Closed walks for free fermions on a graph of six sites and eight bonds

Each site has one fermion mode, and the number of particles is free. Enclose the lowest eigenvalue E₀ of
  (a) H = (−3c₁†c₂ − 3c₁†c₃ − 3c₂†c₄ − c₂†c₅ − 3c₃†c₅ − 3c₃†c₆ − 3c₄†c₆ − 3c₅†c₆ + h.c.)
  (b) H = (−2c₁†c₂ − c₁†c₃ − 2c₂†c₄ − c₂†c₅ − c₃†c₅ − 2c₃†c₆ − c₄†c₆ − c₅†c₆ + h.c.)
  (c) H = (c₁†c₂ − 2c₁†c₃ + c₂†c₄ − c₂†c₅ − 2c₃†c₅ − 2c₃†c₆ − 2c₄†c₆ − 2c₅†c₆ + h.c.)

Bounds, including intermediate ones, are rounded outwards (lower ones down, upper ones up). Percentages come from the rounded numbers as printed.

(a) Let T be the one-particle matrix. Filling its negative levels gives E₀ = (tr T − S)/2, with S = tr |T|. S is bounded through the traces of powers of T, which are sums over closed walks. Here tr T = 0. Applied to each site's unit vector, T, T² and T³ give
  site 1 (and 4, in another order): (0, −3, −3, 0, 0, 0), (18, 0, 0, 9, 12, 9), (0, −93, −117, −27, −27, −63)
  site 2: (−3, 0, 0, −3, −1, 0), (0, 19, 12, 0, 0, 12), (−93, 0, −36, −93, −91, −36)
  site 3 (and 6): (−3, 0, 0, 0, −3, −3), (0, 12, 27, 9, 9, 9), (−117, −36, −54, −63, −120, −135)
  site 5: (0, −1, −3, 0, 0, −3), (12, 0, 9, 12, 19, 9), (−27, −91, −120, −27, −54, −120)
Their squared norms add up to tr T² = 2·18 + 19 + 2·27 + 19 = 128, tr T⁴ = 2·630 + 649 + 2·1116 + 811 = 4952 and tr T⁶ = 2·27765 + 28171 + 2·54495 + 41455 = 234146. By Hölder's inequality, √((tr T²)³/tr T⁴) ≤ S ≤ √(n tr T²) for n sites. That is √(128³/4952) ≤ S ≤ √(6·128), or 20.5790 ≤ S ≤ 27.7129.

By the rows' sums of absolute values, every level has a size x between 0 and 9. Sum over the levels a polynomial that is nonnegative there, and whose only odd power is x:
  (x − 4)²(9 − x)(x + 17) = −x⁴ + 201x² − 1352x + 2448, so S ≤ (−4952 + 201·128 + 2448·6)/1352 = 341/13 ≤ 26.2308
  (x² − 10x + 21)²(x² + 20x + 121) = x⁶ − 137x⁴ + 9223x² − 42000x + 53361, so S ≤ (234146 − 137·4952 + 9223·128 + 53361·6)/42000 ≤ 25.1532
Finally, E₀ = −S/2.

Hence −12.5766 ≤ E₀ ≤ −10.2895, a gap of 22% of the upper bound's depth below the spectrum's mean (at 0). Numerically (uncertified) E₀ ≈ −12.3244, so the upper bound has 89% of the slack.

(b) Here tr T = 0. Applied to each site's unit vector, T, T² and T³ give
  site 1 (and 4): (0, −2, −1, 0, 0, 0), (5, 0, 0, 4, 3, 2), (0, −21, −12, −2, −2, −7)
  site 2: (−2, 0, 0, −2, −1, 0), (0, 9, 3, 0, 0, 3), (−21, 0, −6, −21, −15, −6)
  site 3 (and 6): (−1, 0, 0, 0, −1, −2), (0, 3, 6, 2, 2, 1), (−12, −6, −4, −7, −10, −16)
  site 5: (0, −1, −1, 0, 0, −1), (3, 0, 2, 3, 3, 2), (−2, −15, −10, −2, −4, −10)
So tr T² = 2·5 + 9 + 2·6 + 3 = 34, tr T⁴ = 2·54 + 99 + 2·54 + 35 = 350 and tr T⁶ = 2·642 + 1179 + 2·601 + 449 = 4114. By Hölder's inequality, √(34³/350) ≤ S ≤ √(6·34), or 10.5970 ≤ S ≤ 14.2829.

Now x ≤ 5:
  (x − 2)²(5 − x)(x + 9) = −x⁴ + 57x² − 196x + 180, so S ≤ (−350 + 57·34 + 180·6)/196 = 667/49 ≤ 13.6123
  (x² − 5x + 5)²(x² + 10x + 30) = x⁶ − 35x⁴ + 575x² − 1250x + 750, so S ≤ (4114 − 35·350 + 575·34 + 750·6)/1250 = 12.7312
  x(x − 3)²(5 − x)(11x² + 121x + 384) = −11x⁶ + 518x⁴ − 9531x² + 17280x, so S ≥ (11·4114 − 518·350 + 9531·34)/17280 ≥ 10.8800
Finally, E₀ = −S/2.

Hence −6.3656 ≤ E₀ ≤ −5.4400, a gap of 17% of the upper bound's depth below the spectrum's mean (at 0). Numerically E₀ ≈ −6.0265, so the upper bound has 63% of the slack.

(c) Here tr T = 0. Applied to each site's unit vector, T, T² and T³ give
  site 1 (and 4): (0, 1, −2, 0, 0, 0), (5, 0, 0, 1, 3, 4), (0, 3, −24, −8, −8, −8)
  site 2: (1, 0, 0, 1, −1, 0), (0, 3, 0, 0, 0, 0), (3, 0, 0, 3, −3, 0)
  site 3 (and 6): (−2, 0, 0, 0, −2, −2), (0, 0, 12, 4, 4, 4), (−24, 0, −16, −8, −32, −40)
  site 5: (0, −1, −2, 0, 0, −2), (3, 0, 4, 3, 9, 4), (−8, −3, −32, −8, −16, −32)
So tr T² = 2·5 + 3 + 2·12 + 9 = 46, tr T⁴ = 2·51 + 9 + 2·192 + 131 = 626 and tr T⁶ = 2·777 + 27 + 2·3520 + 2441 = 11062. By Hölder's inequality, √(46³/626) ≤ S ≤ √(6·46), or 12.4695 ≤ S ≤ 16.6133.

Now x ≤ 6:
  (2x − 5)²(6 − x)(x + 11) = −4x⁴ + 339x² − 1445x + 1650, so S ≤ (−4·626 + 339·46 + 1650·6)/1445 = 4598/289 ≤ 15.9101
  (x² − 6x + 8)²(x² + 12x + 44) = x⁶ − 48x⁴ + 1200x² − 3456x + 2816, so S ≤ (11062 − 48·626 + 1200·46 + 2816·6)/3456 ≤ 15.3675
Finally, E₀ = −S/2.

Hence −7.6838 ≤ E₀ ≤ −6.2347, a gap of 23% of the upper bound's depth below the spectrum's mean (at 0). Numerically E₀ ≈ −7.5737, so the upper bound has 92% of the slack.